An electron and a repulsive charge in a narrow cone: local-energy bounds

In effective atomic units, H = −½∇² + 1/r acts in the 3D continuum region r < 8, cos θ > √(3/5), with ψ = 0 at r = 8 and ψ = 0 on the cone. Bound E, the lowest level with the angular factor 5cos³θ − 3cos θ, from both sides. Levels are counted within that sector.

Bounds, including intermediate ones, are rounded outwards (lower ones down, upper ones up). Gaps and shortfalls come from the printed numbers.

Since 1/r ≥ 0.125, and the lowest level without it is at least 0.3814, E ≥ 0.5064.

The angular factor is an eigenfunction of the angular Laplacian with eigenvalue −12. Put r = 8x and write the radial function as r³ f(x). On 0 < x < 1,
  Hf = [−x f″ − 8f′ + 16f]/(128x).
The boundary condition is f(1) = 0. If f > 0 inside, E lies between the extremes of the local energy e = Hf/f (Barta). For e to stay finite, f needs f′(0) = 2f(0) (the cusp) and f″(1) = −8f′(1).

For f = a₀ + a₁x + a₂x² + a₃x³ that means 2a₀ − a₁ = 0, a₀ + a₁ + a₂ + a₃ = 0 and 4a₁ + 9a₂ + 15a₃ = 0, so f = 6 + 12x − 37x² + 19x³ = (1 − x)(6 + 18x − 19x²). Then e = (429 − 152x)/(384 + 1152x − 1216x²), which is least near x = 0.59 and greatest at x = 0, so 0.529 ≤ E ≤ 143/128.

Degree 5 allows:
  f = (1 − x)(3 + 9x − x² − 21x³ + 12x⁴) = 3 + 6x − 10x² − 20x³ + 33x⁴ − 12x⁵,
  f′ = 6 − 20x − 60x² + 132x³ − 60x⁴,
  f″ = −20 − 120x + 396x² − 240x³,
  128x·Hf = 276x + 440x² − 1772x³ + 1248x⁴ − 192x⁵,
  e = (69 + 179x − 264x² + 48x³)/(96 + 288x − 32x² − 672x³ + 384x⁴).
Expand both polynomials in x^j(1 − x)^(4 − j):
j | numerator | denominator | ratio
0 | 69 | 96 | 0.719
1 | 455 | 672 | 0.677
2 | 687 | 1408 | 0.488
3 | 333 | 512 | 0.650
4 | 32 | 64 | 0.500
The denominators are positive, so f has no other zero and e is a weighted mean of the ratios. Rows 2 and 0, rounded outwards, prove 0.487 ≤ E ≤ 0.719.

Degree 9 does better:
  f = (1 − x)(4 + 12x + 3x² − 21x³ − 15x⁴ + 13x⁵ + 28x⁶ − 28x⁷ + 7x⁸) = 4 + 8x − 9x² − 24x³ + 6x⁴ + 28x⁵ + 15x⁶ − 56x⁷ + 35x⁸ − 7x⁹,
  f′ = 8 − 18x − 72x² + 24x³ + 140x⁴ + 90x⁵ − 392x⁶ + 280x⁷ − 63x⁸,
  f″ = −18 − 144x + 72x² + 560x³ + 450x⁴ − 2352x⁵ + 1960x⁶ − 504x⁷,
  128x·Hf = 290x + 576x² − 648x³ − 1584x⁴ − 722x⁵ + 5728x⁶ − 5096x⁷ + 1568x⁸ − 112x⁹,
  e = (145 + 433x + 109x² − 683x³ − 1044x⁴ + 1820x⁵ − 728x⁶ + 56x⁷)/(256 + 768x + 192x² − 1344x³ − 960x⁴ + 832x⁵ + 1792x⁶ − 1792x⁷ + 448x⁸).
Expand both polynomials in x^j(1 − x)^(8 − j):
j | numerator | denominator | ratio
0 | 145 | 256 | 0.56641
1 | 1593 | 2816 | 0.56570
2 | 7200 | 12736 | 0.56533
3 | 17184 | 30272 | 0.56765
4 | 22481 | 40000 | 0.56203
5 | 16269 | 28608 | 0.56869
6 | 6426 | 11264 | 0.57049
7 | 1314 | 2304 | 0.57031
8 | 108 | 192 | 0.56250
Rows 4 and 6, rounded outwards, prove 0.56202 ≤ E ≤ 0.57050. Subdivision sharpens that to 0.56250 ≤ E ≤ 0.56868, with e least at x = 1.

The next level in the sector is Δ ≈ 0.509 higher. Polynomials fitted to flatten e about a numerical solution's energy, checked exactly, give:
degree | lower | upper | gap/Δ | seconds
5 | 0.544 | 0.592 | 0.094 | 0.007
7 | 0.5666 | 0.5688 | 0.0043 | 0.01
9 | 0.567667 | 0.567749 | 1.6e-4 | 0.01
11 | 0.5677068 | 0.5677092 | 4.7e-6 | 0.02
14 | 0.567707957 | 0.567707985 | 5.5e-8 | 0.03

At E ≈ 0.5677 the eigenfunction's series begins 1 + 2x − 2.26x² − 6.05x³ + 1.53x⁴ + 7.73x⁵, and f/4 begins 1 + 2x − 2.25x² − 6x³ + 1.5x⁴ + 7x⁵. The printed f of degree 9 has ⟨r⟩ ≈ 5.647, against 5.644 for the eigenfunction (both uncertified). Its bounds are 0.012 Δ apart, while its mean energy is only 2.2e-6 Δ above E (from unrounded values). The comparison bound falls short of the best upper bound by 0.12 Δ (potential's minimum).

The sector's lowest level of H + g/r is concave in g, with slope ⟨1/r⟩. Local-energy bounds put it above 0.586007 at g = 0.1, above 0.549355 at g = −0.1 and below 0.567708 at g = 0. The two chords give 0.18299 ≤ ⟨1/r⟩ ≤ 0.18353.